Error bounds on the dipole moment μ_z of glyoxylic acid

Glyoxylic acid, C₂H₂O₃, has the SMILES O=CC(=O)O, whose order numbers its heavy atoms. It is held planar, with these (y, z) in Å: O1 (−0.11, 1.95), C2 (0.57, 0.96), C3 (0.01, −0.47), O4 (0.75, −1.44), O5 (−1.32, −0.51), H on C2 (1.68, 0.97), H on O5 (−1.58, −1.45). Ĥ is the Coulomb Hamiltonian of 26 electrons (12 more are frozen) in 15 orbitals: 7a′² 8a′² 9a′² 10a′² 11a′² 12a′² 13a′² 1a″² 14a′² 2a″² 15a′² 3a″² 16a′² of Hartree–Fock (RHF) in cc-pVDZ, and the lowest 2 of the 8 virtual combinations closest to the STO-3G space. Its rounded integrals define a finite-basis problem, not the continuum one. Energies are in mEh, with totals counted from E(RHF) = −301.506 Eh. The Fock levels are 7a′ −1435 (64% on O1), 8a′ −1389 (48% on O4), 9a′ −971, 10a′ −836 (33% on O5), 11a′ −733 (37% on O4), 12a′ −718 (30% on O1), 13a′ −682 (53% on O1), 1a″ −659 (46% on O5), 14a′ −621 (42% on O5), 2a″ −555 (55% on O1), 15a′ −520 (55% on O4), 3a″ −499 (55% on O4), 16a′ −448 (43% on O1), 4a″ 138 (30% on C2) and 5a″ 315 (39% on C3). Percentages are uncertified weights of orbitals on atoms and, below, of vectors in excitations i → a of the RHF determinant (only the largest are listed).

ψ is the lowest of 2150 ¹A′ states (in Cs), and A is the dipole moment μ_z, Σqz over all charges q, about the centre of nuclear charge (in D). Operators are projected on these states. Enclose ⟨A⟩ in ψ from the means E, a and standard deviations σ, Δ of Ĥ, A in trial states φ: the normalized Møller–Plesset wavefunctions through a given order. A sharp floor under the second level may be used. Bounds are rounded outwards. Widths are taken from the printed bounds; other table entries, intermediate steps and diagnostics use unrounded values.

As an exception, ratios quoted in the text come from the printed numbers. Bounds on sin θ and the margin after ± are rounded up, and the worst-case cos θ down.

The one-electron matrix of A has the rounded eigenvalues −10.46, −8.99, −8.63, −6.48, −4.41, −4.29, −0.66, 2.2, 2.66, 2.83, 3.41, 5.18, 6.73, 7.15, 8.43, and the frozen electrons add 5.22. Filling the unrounded ones from either end with 13 pairs gives A₋ = −36.7 ≤ A ≤ A₊ = 33.5. Shell by shell, RHF gives 5.218 (frozen electrons) − 2×7.100 (7a′) + 2×5.145 (8a′) − 2×0.428 (9a′) − 2×0.122 (10a′) + 2×3.163 (11a′) − 2×0.761 (12a′) − 2×6.295 (13a′) + 2×2.775 (1a″) + 2×2.335 (14a′) − 2×6.104 (2a″) + 2×1.698 (15a′) + 2×4.709 (3a″) − 2×2.211 (16a′) ≈ −1.2. The determinant's Δ² = 2×2.11² (2a″ → 4a″) + 2×2.06² (3a″ → 4a″) + 2×0.785² (2a″ → 5a″) + 2×0.642² (3a″ → 5a″) + 2×0.569² (1a″ → 4a″) + 2×0.528² (1a″ → 5a″) ≈ 4.54², and its σ² = 252² is 14% 2a″² → 4a″ 5a″, 13% 2a″² → 4a″² and 8.4% 3a″² → 4a″ 5a″. The second ¹A′ level (59% 16a′² → 4a″²), rounded down, is β = 304. A verified Cholesky factorization of Ĥ − β plus a rank-one term proves that only ψ lies below it (this step needs the whole matrix, and is not timed below).

Write ψ = φ cos θ + χ sin θ, with χ ⊥ φ. Any admixture of levels above β adds to the spread of φ's energy, so (Temple, Eckart) tan θ ≤ σ/(β − E), which for order 1 is 94.56/(304 + 51.2): at worst, sin θ = 0.2573 and cos θ = 0.9663. If B ⪰ 0 has mean b in φ, Cauchy–Schwarz gives ⟨B⟩ ≥ ⟨ψ|B|φ⟩²/b ≥ (b cos θ − Δ sin θ)²/b for a positive bracket (Weinhold). Here a = −1.18 and Δ = 4.164. For B = A + 36.7 the bracket is 35.52×0.9663 − 4.164×0.2573 = 33.25, so ⟨A⟩ ≥ −36.7 + 33.25²/35.52 ≈ −5.6. For B = 33.5 − A the bracket is 34.68×0.9663 − 4.164×0.2573 = 32.44, so ⟨A⟩ ≤ 33.5 − 32.44²/34.68 ≈ 3.2. Without Δ, the bound a ± (A₊ − A₋) sin θ = −1.18 ± 18.1 is 4.1 times as wide.

The same steps for each trial state, with the milliseconds taken to find it, give:
φ | dimension | ms | E | σ | a | Δ | sin θ ≤ | lower | upper
RHF | 1 | <0.1 | 0.0 | 252 | −1.18 | 4.54 | 0.639 | −19.9 | 17.2
order 1 | 238 | 4 | −51.2 | 94.6 | −1.18 | 4.16 | 0.258 | −5.6 | 3.2
order 2 | 2150 | 7 | −59.5 | 43.5 | −1.19 | 4.04 | 0.119 | −2.7 | 0.3
order 3 | 2150 | 11 | −61.2 | 21.4 | −1.20 | 3.99 | 0.0584 | −1.8 | −0.6
order 4 | 2150 | 14 | −61.6 | 10.7 | −1.20 | 3.96 | 0.0294 | −1.47 | −0.93
order 6 | 2150 | 21 | −61.7 | 2.66 | −1.21 | 3.94 | 0.00727 | −1.27 | −1.14
order 8 | 2150 | 28 | −61.7 | 0.599 | −1.209 | 3.94 | 0.00164 | −1.222 | −1.195

The RHF value, −1.1776, is first excluded by order 8, and that proves that correlation in this space lowers ⟨A⟩ by 0.017 to 0.045 D. ⟨A⟩ is negative, as order 3 is the first to prove. The width at order 8 is 85% of 0.0319, the distance from RHF's −1.1776 to the uncertified true −1.2095.

Diagonalization (uncertified) gives E₀ = −61.72 and ⟨A⟩ = −1.2095, and locates the slack. For some of the trial states, the table compares the bound on sin θ that an exact E₀ would allow with the true value, and then shows what the error χ is made of and how much it changes ⟨A⟩:
φ | E − E₀ | Eckart's √((E − E₀)/(β − E₀)) | true sin θ | χ | unsigned cosine of χ and (A − a)φ | linear term, sin 2θ ⟨χ, Aφ⟩ | ⟨A⟩ − a
order 1 | 10 | 0.17 | 0.12 | 70% doubles | 0.029 | −0.028 | −0.031
order 2 | 2.2 | 0.079 | 0.056 | 55% doubles | 0.046 | −0.021 | −0.022
order 3 | 0.50 | 0.037 | 0.026 | 46% doubles | 0.066 | −0.014 | −0.014
order 4 | 0.11 | 0.018 | 0.012 | 40% doubles | 0.093 | −0.0090 | −0.0091
order 6 | 0.0062 | 0.0042 | 0.0027 | 39% doubles | 0.15 | −0.0033 | −0.0033

At order 2, the bound on sin θ is 2.1 times the truth: it allows for an error only 366 above E₀, while the root-mean-square excitation is 778. For order 2, (A − a)φ is 93% singles and χ mainly doubles, and taking the two as parallel overstates the linear term 22-fold.

With order 8's sin θ ≤ 0.00164, other observables are bounded too:
observable | range | RHF | a | Δ | lower | upper
electric field gradient at O4, Σq(3x² − r²)/r⁵ over all other charges q, about that nucleus (in a.u.) | [−8, 5.6] | 1.036 | 1.249 | 2.34 | 1.241 | 1.257
number of promoted electrons, the total occupation of the orbitals that RHF leaves empty | [0, 4] | 0 | 0.1295 | 0.496 | 0.1279 | 0.1312

Varying C3–O4 (moving its two sides rigidly), with new orbitals, order 8 gives:
C3–O4 | β − E | σ | sin θ ≤ | range | a | Δ | lower | upper
1.10 Å | 404 | 0.431 | 0.00107 | [−35.1, 33] | −1.650 | 3.77 | −1.659 | −1.641
1.22 Å | 366 | 0.599 | 0.00164 | [−36.7, 33.5] | −1.209 | 3.94 | −1.222 | −1.195
1.40 Å | 318 | 0.957 | 0.00302 | [−39, 34.1] | −0.685 | 4.19 | −0.711 | −0.659
1.60 Å | 244 | 1.12 | 0.00460 | [−41.9, 34.1] | 0.066 | 4.34 | 0.025 | 0.108

So ⟨A⟩ rises at each step from 1.10 Å to 1.60 Å, and it has opposite signs at 1.40 Å and 1.60 Å.